An exciton in a dielectric quantum well

Both carriers lie in the midplane of a slab of width L = 1, with 3/2 times its surroundings' permittivity, so v = 1/r + 2Σ 0.2ⁿ/√(r² + n²) over n ≥ 1. In excitonic units the relative motion in the continuum plane has H = −½∇² + V, with V = −v. Enclose E, the lowest level with angular momentum m = 3.

Bounds are rounded outwards (lower ones down, upper ones up), and coefficients so as to lower each tangent and raise the parabola. Gaps and percentages come from the printed numbers.

On radial functions, with measure r dr, H = −½(d²/dr² + (1/r)d/dr) + 4.5/r² + V. Near 0, v ≈ 1/r + 0.4463, and far out v ≈ 1.5/r − 0.46875/r³. Since V ≥ −1.5/r, the Coulomb level with no nodes, n = 7/2, gives E ≥ −1.5²/(2·3.5²) = −9/98. V is convex in 1/r, so it lies above its tangent at r = 8.2, −0.0016 − 1.481/r. Hence E ≥ −0.0016 − 1.481²/(2·3.5²) ≥ −0.0912. V is concave in r², so it lies below the parabola −0.2036 + 0.0005594r² that touches at r = 11. Its frequency is ω = √0.0011188, so E ≤ −0.2036 + 4ω ≤ −0.0698.

The positive function ψ = r³ (r + 0.38)^(0.03572) exp(−0.424r) has
  Hψ/ψ = V − 0.089888 + 1.155/r + 0.34414528/(r + 0.38) + 0.0172220408/(r + 0.38)².
Interval arithmetic shows that this exceeds −0.0914 everywhere, so by Barta's theorem E does too.
Some values, each from the unrounded v:
r | r·v | V | tangent | parabola | Hψ/ψ
0.3 | 1.13 | −3.76 | −4.94 | −0.204 | 0.541
0.9 | 1.31 | −1.45 | −1.65 | −0.203 | 0.0219
2 | 1.42 | −0.712 | −0.742 | −0.201 | −0.0772
5 | 1.48 | −0.297 | −0.298 | −0.190 | −0.0910
7 | 1.49 | −0.213 | −0.213 | −0.176 | −0.0909
9 | 1.49 | −0.166 | −0.166 | −0.158 | −0.0907
10 | 1.50 | −0.150 | −0.150 | −0.148 | −0.0906
20 | 1.50 | −0.0749 | −0.0757 | 0.0202 | −0.0902
50 | 1.50 | −0.0300 | −0.0312 | 1.19 | −0.0899

Temple's E ≥ ⟨H⟩ − variance/(ρ − ⟨H⟩) needs a floor ρ under all but one level of m = 3. The tangent at r = 13, with n = 9/2, gives −0.0005 − 1.492²/(2·4.5²) ≥ −0.0555. That is used as ρ. The trial φ = r³ (1 + (3/14)r)exp(−0.5r) has Hφ = r³ (1/7 − (3/112)r)exp(−0.5r) + (V + 1/r)φ, so ⟨H⟩ ≈ 0.09037 − 0.18090 = −0.09053, the first term being kinetic, with variance 1.56e-5. Subtracting 1.56e-5/0.0350 gives E ≥ −0.09098.

Lehmann's and Ritz's bounds from r³ (1 + (α − 2/7)r)exp(−αr), with a geometric sequence of α chosen afresh in each row. The moments (uncertified) are Ritz's, and the variance is that of the mixture with the highest Temple bound. Gaps are relative to the binding at the best upper bound.
functions | first α | ratio | ⟨r⟩ | ⟨v⟩ | variance | lower | upper | gap/binding | seconds, given the α
1 | 0.5 | – | 9.30 | 0.181 | 1.6e-5 | −0.09098 | −0.09052 | 0.0051 | 0.006
2 | 0.46 | 1.5 | 9.51 | 0.179 | 5.2e-7 | −0.090652 | −0.090636 | 1.8e-4 | 0.007
3 | 0.46 | 1.5 | 9.50 | 0.179 | 3.3e-7 | −0.0906419 | −0.0906367 | 5.7e-5 | 0.008
5 | 0.4 | 1.3 | 9.49 | 0.179 | 3.9e-7 | −0.09063855 | −0.09063776 | 8.7e-6 | 0.01
8 | 0.3 | 1.2 | 9.49 | 0.179 | 1.7e-10 | −0.0906382410 | −0.0906382362 | 5.3e-8 | 0.02

So −0.0906382410 ≤ E ≤ −0.0906382362. Half of the variance comes from r < 3.5 with one function, and from r < 2.5 with 8. Relative to the binding energy, the earlier lower bounds fall short of the best upper one by 1.3% (Coulomb), 0.62% (tangent) and 0.84% (Barta).

Some low levels:
m, level | tangent | parabola | lower | upper
0, 1 | −2.436 | −0.833 | −2.399095 | −2.399094
1, 1 | −0.4388 | −0.263 | −0.417512 | −0.417511
0, 2 | −0.4388 | −0.1229 | −0.387685 | −0.387684
2, 1 | −0.1749 | −0.1229 | −0.172036 | −0.172035
1, 2 | −0.1749 | −0.0698 | −0.162811 | −0.162810
0, 3 | −0.1749 | −0.0447 | −0.154679 | −0.154678
So 2p lies at least 0.0298 below 2s, with which 1/r makes it degenerate. The first two s levels' upper bounds give binding energies in the ratio 6.2, against 9 for 1/r.